Necessary and sufficient conditions for the well 1/(r(1 + r²)²) to bind in two dimensions

In the continuum in two dimensions, H = −∇² − g v(r) (ħ = 1, mass ½), with v(r) = 1/(r(1 + r²)²). For angular momenta m = 1, 2, 4, 5, 6, 7 and 10, bound the coupling at which the first bound state appears.

Bounds and their coefficients are rounded outwards (lower bounds down, sufficient couplings up). The table of lower bounds and the errors come from the printed numbers.

With t = ln r and λ = m, a sector binds exactly when some w(t), which stands for the radial function, has ∫(w′² + λ²w²) dt < g∫q w² dt, where q = r²v. Hölder's inequality and the sharp Sobolev inequality on the line then require g^p I(p) ≥ C(2λ)^(2p−1), with I(p) = ∫q^p dt and C = p^p Γ(p)²/((p − 1)^(p−1) Γ(2p)) (Glaser–Martin–Grosse–Thirring). p = 1 is Bargmann's condition.

I(1) = ∫ 1/(1 + r²)² dr = π/4 ≈ 0.785398, so g ≥ 2.5464λ
I(5/4) = ∫ r^(1/4)/(1 + r²)^(5/2) dr ≈ 0.514442, so g ≥ 4.3882λ^(6/5)
I(3/2) = ∫ √r/(1 + r²)³ dr ≈ 0.347100, so g ≥ 5.1706λ^(4/3)
I(2) = ∫ r/(1 + r²)⁴ dr = 1/6 ≈ 0.166667, so g ≥ 5.6568λ^(3/2)
I(3) = ∫ r²/(1 + r²)⁶ dr = 7π/512 ≈ 0.0429515, so g ≥ 5.5138λ^(5/3)
I(4) = ∫ r³/(1 + r²)⁸ dr = 1/84 ≈ 0.0119048, so g ≥ 5.1946λ^(7/4)
I(6) = ∫ r⁵/(1 + r²)¹² dr = 1/990 ≈ 0.00101010, so g ≥ 4.7101λ^(11/6)
p → ∞ is Hardy's bound. q peaks at r ≈ 0.577, where dq/dr = −(3r² − 1)/(1 + r²)³ vanishes, and q ≤ 0.32476 gives g ≥ 3.0791λ².

The resulting lower bounds on g are:
m | p = 1 | 5/4 | 3/2 | 2 | 3 | 4 | 6 | ∞
1 | 2.54 | 4.38 | 5.17 | 5.656 | 5.51 | 5.19 | 4.71 | 3.07
2 | 5.09 | 10.0 | 13.0 | 15.9 | 17.50 | 17.47 | 16.78 | 12.3
4 | 10.1 | 23.1 | 32.8 | 45.2 | 55.5 | 58.7 | 59.814 | 49.2
5 | 12.7 | 30.2 | 44.2 | 63.2 | 80.6 | 86.8 | 90.04 | 76.9
6 | 15.2 | 37.6 | 56.3 | 83.1 | 109 | 119.4 | 125.7 | 110
7 | 17.8 | 45.3 | 69.2 | 104 | 141 | 156 | 166.8 | 150
10 | 25.4 | 69.5 | 111 | 178 | 255 | 292 | 320 | 307

Any trial w gives a sufficient coupling, the left side's integral over the right's. Calogero's has a kink at r = R, and the Sobolev optimizers are smooth.
m = 1: min(r/R, R/r) with R = 0.54 gives 2/0.26257, or 7.62. sech(ln(r/0.5)) gives (8/3)/0.465421, or 5.730.
m = 2: min(r/R, R/r)² with R = 0.56 gives 4/0.15063, or 26.6. sech²(ln(r/0.53)) gives (32/5)/0.362436, or 17.659.
m = 4: min(r/R, R/r)⁴ with R = 0.56 gives 8/0.079415, or 100.8. sech⁵(4 ln(r/0.54)/5) gives (4096/231)/0.295845, or 59.936.
m = 5: min(r/R, R/r)⁵ with R = 0.56 gives 10/0.064006, or 156.3. sech⁵(ln(r/0.55)) gives (5120/231)/0.245169, or 90.41.
m = 6: min(r/R, R/r)⁶ with R = 0.58 gives 12/0.053579, or 224. sech⁸(3 ln(r/0.55)/4) gives (393216/12155)/0.254808, or 126.96.
m = 7: min(r/R, R/r)⁷ with R = 0.58 gives 14/0.046046, or 305. sech⁸(7 ln(r/0.56)/8) gives (458752/12155)/0.222614, or 169.540.
m = 10: min(r/R, R/r)¹⁰ with R = 0.58 gives 20/0.032355, or 619. sech⁸(5 ln(r/0.57)/4) gives (131072/2431)/0.160407, or 336.2.

A validated node count gives the true thresholds, and relative errors are measured from the middle of its interval. The table has them for the better upper bound and for the best finite p above. Its last columns share out the latter's loss, unless that is negligible, between the two inequalities, in the true state (uncertified).
m | between | upper bound's error | p | its error | Hölder's share | Sobolev's
1 | 5.7091 and 5.7092 | 0.37% | 2 | 0.93% | 73% | 27%
2 | 17.6094 and 17.6095 | 0.28% | 3 | 0.62% | 68% | 32%
4 | 59.8917 and 59.8918 | 0.074% | 6 | 0.13% | 67% | 33%
5 | 90.271 and 90.272 | 0.15% | 6 | 0.26% | 62% | 38%
6 | 126.808 and 126.809 | 0.12% | 6 | 0.87% | 57% | 43%
7 | 169.5050 and 169.5051 | 0.021% | 6 | 1.6% | 55% | 45%
10 | 334.54 and 334.55 | 0.49% | 6 | 4.3% | 54% | 46%